Lehmann's bounds on three ¹A₁ levels of Li₂H⁵⁺ (equilateral triangle, R = 1 bohr)

Two electrons move in the continuum around fixed nuclei: Li(1), Li(2) and H form an equilateral triangle of side R, where R = 1. In atomic units Ĥ = h₁ + h₂ + 1/r₁₂, with h = −∇²/2 − 3/r_Li(1) − 3/r_Li(2) − 1/r_H. Energies omit the nuclear repulsion, 2·3/1 + 9/1 = 15. The point group is C2v, with Li(1) at (0, 0.50, −0.12), Li(2) at (0, −0.50, −0.12) and H at (0, 0, 0.74). In the sector ¹A₁ (totally symmetric), the levels are E₀ ≤ E₁ ≤ …, with each multiplet counted once. Enclose the lowest few together.

Energy bounds are rounded outwards (lower ones and ρ down, upper ones up), and certified gaps are rounded up. Heights above E₀ and their percentages come from the printed bounds.

The states of h below −2.06 are counted by the eigenvalues above 1 of its Birman–Schwinger kernel. Expanding that in 1518 Sturmians, with a bound on the rest, shows that eigenvalue number 14 is at most 0.945, so there are only 13: 6×a₁ + 3×b₂ + 3×b₁ + a₂. Gaussian orbitals |i⟩ approximate those, and 4×a₁ + 2×b₂ + a₂ + 2×b₁ more allow for correlation. Bounds on their residuals prove h ≥ Σ eᵢ|i⟩⟨i| − 2.06(1 − P), where P projects on all 22. These are the main ones used below, with their radius about the centre of charge, their mean inverse distance from each kind of centre (which shows where they sit) and their e:

orbital | √⟨r²⟩ | ⟨1/r_Li(1)⟩ | ⟨1/r_H⟩ | e
1a₁ | 0.644 | 2.06 | 1.12 | −9.283
1b₂ | 0.776 | 2.16 | 0.96 | −7.269
2a₁ | 1.04 | 1.06 | 1.65 | −4.841
3a₁ | 1.6 | 0.85 | 0.68 | −3.544
4a₁ | 1.4 | 1.00 | 0.82 | −3.110
5a₁ | 1.8 | 0.67 | 0.73 | −2.519
6a₁ | 2.3 | 0.56 | 0.68 | −2.290

Without repulsion a configuration has its bare energy, the sum of its e. A state with an electron outside P is only known to lie above −9.283 − 2.06 = −11.343, a ceiling on every bound from these orbitals. Bazley's projection restores part of the repulsion: by Cauchy–Schwarz, 1/r₁₂ is at least the operator that is (Q r₁₂ Q)⁻¹ on a set Q of configurations and 0 elsewhere, so that replacement lowers every level.

Alone in Q, a configuration is lifted by 1/⟨r₁₂⟩, which is less than its true ⟨1/r₁₂⟩, while the others stay at their bare energies. The lowest few are:

sector | configuration | bare | ⟨r₁₂⟩ | bare + 1/⟨r₁₂⟩ | ⟨1/r₁₂⟩
¹A₁ | (1a₁)² | −9.283 − 9.283 = −18.566 | 0.8234 | −17.35 | 1.61
¹A₁ | (1b₂)² | −7.269 − 7.269 = −14.538 | 0.9709 | −13.51 | 1.51
¹A₁ | 1a₁ 2a₁ | −9.283 − 4.841 = −14.124 | 1.082 | −13.20 | 1.19
¹A₁ | 1a₁ 3a₁ | −9.283 − 3.544 = −12.827 | 1.557 | −12.18 | 0.874
¹A₁ | 1a₁ 4a₁ | −9.283 − 3.110 = −12.393 | 1.380 | −11.67 | 0.985
¹A₁ | 1a₁ 5a₁ | −9.283 − 2.519 = −11.802 | 1.747 | −11.23 | 0.689
¹A₁ | 1a₁ 6a₁ | −9.283 − 2.290 = −11.573 | 2.256 | −11.13 | 0.585

That projection supplies a ρ ≤ Eₙ. Take the lowest n Ritz functions ψ of K correlated Gaussians, with upper bounds λ and residuals r = (Ĥ − λ)ψ. If their matrix of (Ĥ − x)(Ĥ − ρ) has k negative eigenvalues, then at least k levels lie between x and ρ, so Eₙ₋ₖ > x. That is Lehmann's bound. Even with half its kinetic energy, h is certified to stay above −14. So with T the electrons' kinetic energy and any s > 0, Ĥ + c ≥ (T + s)/2 for c = 28 + s/2. Dividing the product by Ĥ + c gives a weighted bound, in which (ρ + c)μ takes the place of ‖r‖² when x is near λ, for a certified μ ≥ 2⟨r|(T + s)⁻¹|r⟩. For comparison, "one by one" estimates the gap from applying that to single functions from the top down, each taking as its ρ the better of the result for the level above and Bazley's bound on it.

¹A₁ has 10·11/2 (a₁⊗a₁) + 5·6/2 (b₂⊗b₂) + 5·6/2 (b₁⊗b₁) + 2·3/2 (a₂⊗a₂) = 88 configurations. With Q made from the lowest orbitals:

orbitals | size of Q | E₀ ≥ | E₁ ≥ | E₂ ≥ | E₃ ≥
1 | 1 | −17.352 | −14.538 | −14.124 | −12.827
2 | 2 | −17.289 | −14.124 | −13.409 | −12.827
3 | 4 | −17.280 | −13.417 | −13.178 | −12.827
4 | 5 | −17.275 | −13.416 | −13.178 | −12.827
6 | 12 | −17.245 | −13.393 | −13.170 | −12.152
9 | 18 | −17.239 | −13.368 | −13.155 | −12.139
13 | 34 | −17.234 | −13.366 | −13.123 | −12.137
17 | 55 | −17.187 | −13.312 | −13.098 | −12.075
22 | 88 | −17.150 | −13.253 | −13.030 | −12.058

Take n = 3, ρ = −12.058, s = 5 and c = 30.5. In brackets is each Ritz value's gap to its weighted lower bound, with both rounded outwards:

K | λ₀ | λ₁ | λ₂ | seconds
12 | −17.008 (0.526) | −13.086 (3.022) | −12.848 (2.698) | 1
24 | −17.063 (0.092) | −13.147 (1.045) | −12.921 (0.752) | 2.0
48 | −17.071 (0.026) | −13.164 (0.149) | −12.945 (0.221) | 5.3
96 | −17.0738 (0.0033) | −13.167 (0.023) | −12.949 (0.037) | 15
192 | −17.07417 (0.00041) | −13.1684 (0.0029) | −12.9503 (0.0043) | 50
384 | −17.074208 (0.000050) | −13.16848 (0.00036) | −12.95044 (0.00062) | 200

At K = 384, the certified gaps compare with the estimates from the matrix's diagonal alone:

level | ‖r‖²/(ρ − λ) | unweighted gap | μ(ρ + c)/(ρ − λ) | weighted gap | one by one
E₀ | 0.562/5.016208 ≈ 0.11 | 0.12 | 1.33×10⁻⁵·18.442/5.016208 ≈ 4.9×10⁻⁵ | 0.000050 | 5.9×10⁻⁵
E₁ | 0.658/1.11048 ≈ 0.59 | 0.66 | 2.14×10⁻⁵·18.442/1.11048 ≈ 0.00036 | 0.00036 | 0.0017
E₂ | 0.492/0.89244 ≈ 0.55 | 0.49 | 2.94×10⁻⁵·18.442/0.89244 ≈ 0.00061 | 0.00062 | 0.00061

level | leading configurations (uncertified) | best enclosure | height above E₀
E₀ | (1a₁)² 98% | [−17.074258, −17.074208] | —
E₁ | (1b₂)² 66%, 1a₁ 2a₁ 30% | [−13.16884, −13.16848] | [3.905368, 3.905778] (±0.0052%)
E₂ | 1a₁ 2a₁ 67%, (1b₂)² 28% | [−12.95106, −12.95044] | [4.123148, 4.123818] (±0.0081%)